Jaynes–Cummings–Hubbard model on the two-leg ladder at filling 2

Each site of the infinite two-leg ladder holds any number of photons a, and one two-level atom with lowering operator σ, so that n = a†a + σ†σ counts excitations. A site has 2 leg bonds and 1 rung bond.
H = −Σ_leg K_ij − Σ_rung K_ij + Σ u_i, with K_ij = a_i†a_j + h.c. and u = −100σ†σ − 100(a†σ + σ†a).
Bound e, the lowest energy per site at mean density ⟨n⟩ = 2.

Bounds and percentage ranges are rounded outwards (lower ends down, upper ends up), and the tail's coefficients down. Gaps and other percentages come from the printed numbers.

Anderson's bound writes H as a sum of overlapping cluster Hamiltonians h, each at least its lowest level. A chemical potential handles the density: replacing u by v = u + 35n shifts e by 70. Each h conserves N = Σ n, so small N can be diagonalized (levels at or near the minimum are rounded down, to certified floors). For the tail of large N, h is bounded by a sum of one-site floors, since ±K_ij ≤ n_i + n_j, and a tangent to the lower polariton, −50 − √(2500 + 10000n), gives u ≥ −17161/106 − (1250/53)n.
A leg bond has h = −K₁₂ + (1/3)(v₁ + v₂). For N = 0…7 the lowest levels are 0, −42.547, −84.553, −86.88, −88.1139, −88.023, −87.037, −85.334. For whole n the floor is (446/159)n − 53.966 ≥ 2.8n − 53.966 on each end, so h ≥ 2.8N − 107.932, which is at least −85.532 from N = 8 on.
A rung bond has the same h as a leg bond.
So e ≥ −70 − 88.1139 + 1/2 × (−88.1139) ≥ −202.171.

For the star of bonds around a site, let h be 0.64u + 23n at the centre, plus the mean of 0.24u + 9.4n − K over its 2 leg neighbours, plus 0.12u + 4.7n − 0.5K for its rung neighbour. For N = 0…10 the lowest levels are 0, −80.557, −95.294, −110.017, −124.727, −126.738, −127.285, −127.5223, −127.479, −127.116, −126.5, and none is below −125.676 from there to N = 26. For whole n the floor is (679/106)n − 103.62 ≥ 1.3n − 103.62 on the centre, (363/265)n − 19.428 ≥ 1.3n − 19.428 on each of 2 tips and (363/265)n − 19.428 ≥ 1.3n − 19.428 on one tip, so h ≥ 1.3N − 161.904, which is at least −126.804 from N = 27 on. The stars add up to H with u replaced by u + 37.1n, so e ≥ −74.2 − 127.5223 ≥ −201.723.

Trial states bound e from above. The best Gutzwiller product of one-site states that was found has probabilities P(0), P(1), … ≈ <0.001, 0.192, 0.630, 0.166, 0.012, <0.001, … with |⟨a⟩| = 0.97 and |⟨σ⟩| = 0.32. From its unrounded amplitudes, on-site energy −198.415 and hopping −2.839 give e ≤ −201.254. Products of clusters of 2 sites, holding all the rung bonds, give −201.295. Matrix-product states of bond dimension 2, 4, 8 and 12 give −201.375, −201.412, −201.423 and −201.425.

In the table, a cluster's bonds first have equal weights within a class, each with its share of its ends. Then each u, n and bond gets its own weight. The chemical potential is optimized for every entry. Sectors up to the listed N (lower for a row's smaller clusters) are certified one by one, on symmetric states, which hold the lowest level by Perron–Frobenius. Gaps from the reweighted bounds to −201.425 are relative to T = 2.89, the size of the hopping energy in the matrix-product state.
clusters | sites | N ≤ | states in the largest sector | e ≥ (equal) | e ≥ (reweighted) | gap | seconds
bonds | 2, 2 | 18 | 37 | −202.171 | −202.171 | 26% | 0.2
pairs of adjacent bonds of one class + rung bonds | 3, 2 | 19 | 742 | −201.964 | −201.942 | 18% | 3
stars | 4 | 25 | 21526 | −201.696 | −201.674 | 8.6% | 20
4-rings | 4 | 16 | 2776 | −201.737 | −201.737 | 11% | 0.7

Once averaged over the lattice's symmetries, a state has the same ⟨n⟩, ⟨u⟩ and ⟨K⟩ throughout each class, and reweighting exploits that. The optimum of the equally weighted stars has these uncertified averages:
part | averages | its best share of the class's u or K
α: 1 site of degree 3 | ⟨n⟩ = 2.00, ⟨u⟩ = −198.57 | 0.64
β: 2 sites of degree 1 | ⟨n⟩ = 2.00, ⟨u⟩ = −198.89 | 0.24
γ: 1 site of degree 1 | ⟨n⟩ = 2.00, ⟨u⟩ = −198.89 | 0.12
2 leg bonds α–β | ⟨K⟩ = 1.98 | 1.00
1 rung bond α–γ | ⟨K⟩ = 1.98 | 1.00
After reweighting, ⟨u⟩ = −198.69 on sites, ⟨K⟩ = 1.99 on leg bonds and ⟨K⟩ = 1.99 on rung bonds. Leaving the weights of n or of u unoptimized gives −201.694 or −201.696. With all weights free, also making equivalent sites agree on every P(n) up to n = 5 gives −201.673. At the reweighted optimum (−201.674) the 4-site cluster has N = 8, and P(n) ≈ <0.001, 0.161, 0.684, 0.148, 0.007, <0.001, … on a site of degree 3, against <0.001, 0.178, 0.654, 0.159, 0.009, <0.001, … in the matrix-product state. Thus −201.673 ≤ e ≤ −201.425, and the Gutzwiller bound is too high by 5.9% to 15% of T.

With the hopping scaled by s, using reweighted 4-rings:
s | e ≥ | Gutzwiller e ≤
1/4 | −200.118 | −199.999
1/2 | −200.474 | −200.094
3/4 | −201.039 | −200.590
5/4 | −202.509 | −201.993
3/2 | −203.322 | −202.776
2 | −205.017 | −204.415
As e is concave in s, the true hopping energy at s = 1 is at least (−205.017 + 201.425)/1 = −3.592 and at most (−201.425 + 200.474)/0.5 = −1.902.